Ground state of 4 logarithmic charges on the interval (−1, 1) beside 3 fixed charges

4 classical unit charges move on the interval (−1, 1), with the pair energy −ln|x − x′|. Each also has the energy U(x) = −(1/2) ln|x + 1| − 2 ln|x| − 5 ln|x − 1|, from a charge 1/2 fixed at −1, a charge 2 fixed at 0 and a charge 5 fixed at 1. Find the lowest energy E₀, and how many charges lie on each side of 0.

Bounds, including the cost of any other n, are rounded outwards (lower ones down, upper ones up). Gaps come from the printed bounds.

With the order fixed, and the number n of charges left of 0, every term is convex, so the energy lies above its tangent plane and a stationary point is that sector's minimum. Following Stieltjes, let y = Π(x − x_i). The force on x_i from the other mobile charges is y″/(2y′), and must equal U′ = −(1/2)/(x + 1) − 2/x − 5/(x − 1). So (x³ − x)y″ + (15x² + 9x − 4)y′ vanishes at all 4 zeros of y, and is a multiple of y. The leading power fixes the factor as 72x + λ, with λ still free.

Moving 72xy to the left leaves a tridiagonal eigenvalue problem for λ:
1 ↦ −72x
x ↦ −57x² + 9x − 4
x² ↦ −40x³ + 18x² − 10x
x³ ↦ −21x⁴ + 27x³ − 18x²
x⁴ ↦ 36x⁴ − 28x³
The leading minors of λ minus this matrix, by the three-term recursion, are
λ
λ² − 9λ − 288
λ³ − 27λ² − 696λ + 5184
λ⁴ − 54λ³ − 687λ² + 30456λ + 67392
λ⁵ − 90λ⁴ + 669λ³ + 71064λ² − 619776λ − 5474304

The last has 5 real roots. Each gives a y with a different n, as isolating its zeros in interval arithmetic shows, so every sector is covered. Σx and E use the unrounded zeros.
λ | Σx | zeros | n | E, at least
−24.794 | −2.895 | −0.973, −0.859, −0.663, −0.4 | 4 | 3.518042
−5.589 | −1.98 | −0.967, −0.826, −0.574, 0.386 | 3 | 3.9019
15.319 | −0.985 | −0.956, −0.762, 0.241, 0.492 | 2 | 7.6908
39.078 | 0.147 | −0.93, 0.161, 0.348, 0.567 | 1 | 15.1994
65.987 | 1.428 | 0.115, 0.257, 0.431, 0.625 | 0 | 27.0607
Each sector attains its E, so 3.518042 ≤ E₀ ≤ 3.518043, with n = 4. Any other n costs at least 0.38 more. For n = 4, y ≈ x⁴ + 2.895x³ + 3.049x² + 1.375x + 0.2218.

Cluster bounds, for comparison. Averaging over all subsets of m charges, E is 12/(m(m − 1)) times the mean energy of a subset in the weaker field tU, with t = (m − 1)/3. The same equation gives a subset's minimum. The last column is the gap per pair, relative to the unit coupling.
m | t | best positions | minimum | factor | lower bound | gap
2 | 1/3 | −0.955, −0.49 | 0.11911 | 6 | 0.714 | 47%
3 | 2/3 | −0.967, −0.771, −0.432 | 1.30737 | 2 | 2.614 | 15%